Two electrons in an elliptic quantum dot

Two electrons in a trap with frequencies 1 and 3 have the relative Hamiltonian H = p² + ¼[x² + 9y²] + λ/r on ℝ², in oscillator units, with λ = 2. E₁ ≤ E₂ ≤ … are its triplet levels that are even in x and odd in y.

Bounds, including ρ, are rounded outwards (lower ones down, upper ones up). Gaps come from the printed numbers.

At λ = 0, the levels (i + ½) + 3(j + ½), with i even and j odd, begin with 5 at (0, 1), 7 at (2, 1), 9 at (4, 1), 11 at (0, 3), 11 at (6, 1) and 13 at (2, 3). The tangent 2/r ≥ 3/1.75 − r²/1.75³ takes 0.7464 off each squared trap frequency, leaving modes 0.5036 and 2.8729. So E₁ ≥ 6.275 from 1.7143 + 0.5 × 0.5036 + 1.5 × 2.8729 and E₂ ≥ 7.282 from 1.7143 + 2.5 × 0.5036 + 1.5 × 2.8729.

Trial functions are rᵏ sin lθ exp(−0.425r²), with θ the angle from the x axis and |l| ≤ k ≤ D. H sends rᵏ to (l² − k²)rᵏ⁻² + λrᵏ⁻¹ + (1.7k + 1.7)rᵏ + (1.5275 − 2 cos²θ)rᵏ⁺², and between l = 1, 3 and 5, cos²θ has diagonal 1/4, 1/2, 1/2 and couplings 1/4 and 1/4.

Levels rise with λ, and if Eₙ₊₁ ≥ ρ, a state with mean η < ρ and variance σ² proves Eₙ ≥ η − σ²/(ρ − η). So start from E₆ ≥ 13, and raise λ while the Ritz value of E₅ (D = 28) stays under that.
λ | Ritz values just below η | η − σ²/(ρ − η) | from here on
2 | 6.65, 8.12, 9.90, 11.78 | 12.4286 − (1.1×10⁻⁶)/(13 − 12.4286) | E₅ ≥ 12.428
2 | 6.65, 8.12, 9.90 | 11.7804 − (1.7×10⁻⁵)/(12.428 − 11.7804) | E₄ ≥ 11.78

At λ = 2, take ρ = 11.78. On the lowest three Ritz vectors, each negative eigenvalue μ of H − ρ against (H − ρ)² gives one of Lehmann's lower bounds ρ + 1/μ, from E₃ down. E₁'s gap is relative to its Coulomb shift 1.65.
D | functions | E₃ | E₂ | E₁ | σ² for E₁ | gap | time
4 | 6 | [7.83, 12.39] | [6.48, 9.39] | ≤ 6.798 | 0.65 | – | 8 ms
6 | 12 | [8.51, 11.11] | [6.68, 8.49] | [2.24, 6.68] | 0.25 | 269% | 8 ms
8 | 20 | [8.72, 10.38] | [7.35, 8.22] | [6.609, 6.653] | 0.066 | 2.7% | 10 ms
12 | 42 | [9.63, 9.95] | [8.102, 8.123] | [6.64614, 6.64657] | 0.0020 | 0.026% | 20 ms
16 | 72 | [9.884, 9.905] | [8.11864, 8.11914] | [6.6464645, 6.6464710] | 3.3×10⁻⁵ | 0.00039% | 40 ms
24 | 156 | [9.903005, 9.903020] | [8.11906566, 8.11906580] | [6.646469801, 6.646469803] | 4.5×10⁻⁹ | 1.2×10⁻⁷% | 0.11 s
For E₁ alone, ρ = 7.282 would have served too. E₁'s trial state has weights 0.7385, 0.2211, 0.0353, 0.0044, 0.0005 in l = 1, 3, 5, 7, 9, and under 0.0001 in each other l.